Bottom of the lowest band, from local energies, in a body-centred tetragonal lattice with space group I4

A particle in the infinite continuum has H = −∇² + V, where

V = 3 C₁ + 2 C₂
C₁ = cos x cos z + cos y cos z
C₂ = cos(2x − y) sin z + cos(x + 2y) sin z

The coordinates are the phases bᵢ·r of the conventional cell's reciprocal basis, so ∇² = ∂x² + ∂y² + 1.5∂z², with energies in units of ħ²b₁²/2m. Reciprocal vectors G = (h, j, l) have integer entries with h + j + l even, and |G|² = h² + j² + 1.5l². Bound the least energy E₀, which is measured from V's mean.

Bounds and percentage ranges are rounded outwards (lower limits down, upper ones up). Percentages come from the printed numbers.

Term by term V ≥ −(3×2 + 2×2) = −10, and subdividing the cell proves V ≥ v = −7.22. To improve on E₀ ≥ −7.22, write H = (∇ + ∇S)†·(∇ + ∇S) + ε, with S real and periodic. Here ε = V + ∇²S − |∇S|² is the local energy of exp(−S). The first term is nonnegative and annihilates exp(−S), so min ε ≤ E₀ ≤ max ε (Barta).

Build S from C₁ and C₂. Each symmetrized wave C below has −∇²C = tC, so its coefficient in ∇Cᵢ·∇Cⱼ is that in CᵢCⱼ times (tᵢ + tⱼ − t)/2.

wave | t | size at most
C₁ | 2.5 | 2
C₂ | 6.5 | 2
C₃ = cos x cos y | 2 | 1
C₄ = cos 2x + cos 2y | 4 | 2
C₅ = cos 2z | 6 | 1
C₆ = cos x cos y cos 2z | 8 | 1
C₇ = cos x cos y sin 2z | 8 | 1
C₈ = cos(3x + y) + cos(x − 3y) | 10 | 2
C₉ = cos 2x cos 2z + cos 2y cos 2z | 10 | 2
C₁₀ = cos 2x sin 2z + cos 2y sin 2z | 10 | 2
C₁₁ = cos 2x cos 2y sin 2z | 14 | 1
C₁₂ = cos(3x + y) cos 2z + cos(x − 3y) cos 2z | 16 | 2
C₁₃ = cos(3x − y) sin 2z + cos(x + 3y) sin 2z | 16 | 2
C₁₄ = cos(4x − 2y) + cos(2x + 4y) | 20 | 2
C₁₅ = cos(4x − 2y) cos 2z + cos(2x + 4y) cos 2z | 26 | 2

C₁² = 1/2 + C₃ + (1/4) C₄ + (1/2) C₅ + C₆ + (1/4) C₉, so |∇C₁|² = 5/4 + (3/2) C₃ + (1/8) C₄ − (1/4) C₅ − (3/2) C₆ − (5/8) C₉
C₁C₂ = (1/2) C₇ + (1/4) C₁₀ + (1/2) C₁₁ + (1/4) C₁₃, so ∇C₁·∇C₂ = (1/4) C₇ − (1/8) C₁₀ − (5/4) C₁₁ − (7/8) C₁₃
C₂² = 1/2 − (1/2) C₅ + (1/2) C₈ − (1/2) C₁₂ + (1/4) C₁₄ − (1/4) C₁₅, so |∇C₂|² = 13/4 − (7/4) C₅ + (3/4) C₈ + (3/4) C₁₂ − (7/8) C₁₄ + (13/8) C₁₅

For S = s₁C₁ + s₂C₂, ε has mean −1.25 s₁² − 3.25 s₂², and its terms include C₁ times 3 − 2.5 s₁ and C₂ times 2 − 6.5 s₂.

The coefficients 1.2 and 4/13 would make ∇²S cancel V. Tuned for a term-by-term estimate, S = 0.24 C₁ + 0.3 C₂ gives
ε = −0.3645 + 2.4 C₁ + 0.05 C₂ − 0.0864 C₃ − 0.0072 C₄ + 0.1719 C₅ + 0.0864 C₆ − 0.036 C₇ − 0.0675 C₈ + 0.036 C₉ + 0.018 C₁₀ + 0.18 C₁₁ − 0.0675 C₁₂ + 0.126 C₁₃ + 0.07875 C₁₄ − 0.14625 C₁₅.
The waves add up to at most 6.556 in size, so E₀ ≥ −6.93.

Tuned for the true minimum, S = 0.59 C₁ + 0.22 C₂ gives
ε = −0.592425 + 1.525 C₁ + 0.57 C₂ − 0.52215 C₃ − 0.0435125 C₄ + 0.171725 C₅ + 0.52215 C₆ − 0.0649 C₇ − 0.0363 C₈ + 0.2175625 C₉ + 0.03245 C₁₀ + 0.3245 C₁₁ − 0.0363 C₁₂ + 0.22715 C₁₃ + 0.04235 C₁₄ − 0.07865 C₁₅.
At (0, 0, π), ε ≈ −3.34, and subdivision proves −3.50 ≤ ε ≤ 3.3 everywhere.

Since min ε is concave in S, it can be maximized numerically, and then proved by subdivision. The listed waves join S in order of their terms' sizes in the last ε above. The shortfall is measured from the upper end of −2.174 ≤ E₀ ≤ −2.173, which Ritz's method and a Schur complement give in 493 fully symmetric functions (the ground state is positive, so it has that symmetry).

waves in S | rounded coefficients of C₁, C₂ | E₀ ≥ | relative shortfall | time
C₁ and C₂ | 0.58, 0.22 | −3.50 | 61% | 80 ms
+ C₃, C₆ | 0.70, 0.18 | −2.96 | 36% | 0.3 s
+ C₉, C₁₁, C₁₃ | 0.72, 0.24 | −2.76 | 27% | 1.0 s
+ C₄, C₅, C₇, C₈, C₁₀, C₁₂, C₁₄, C₁₅ | 0.71, 0.25 | −2.58 | 19% | 0.7 s
+ 15 more from the previous row's ε | 0.76, 0.21 | −2.42 | 11% | 1.2 s

Add one wave to C₁ and C₂ and optimize again, for six of the 13 others. C₃ with a rounded coefficient of −0.60 gives E₀ ≥ −3.14 (removing 27% of the shortfall), C₅ with 0.053 gives −3.39 (8.3%), C₆ with 0.045 gives −3.41 (6.8%), C₉ with 0.017 gives −3.43 (5.3%), C₁₁ with 0.032 gives −3.41 (6.8%) and C₁₃ with 0.014 gives −3.42 (6.0%).

Second-order perturbation theory gives −3²×(1/2)/2.5 − 2²×(1/2)/6.5 ≈ −2.10769, which is provably too high, by 3.0% to 3.1% of |E₀|.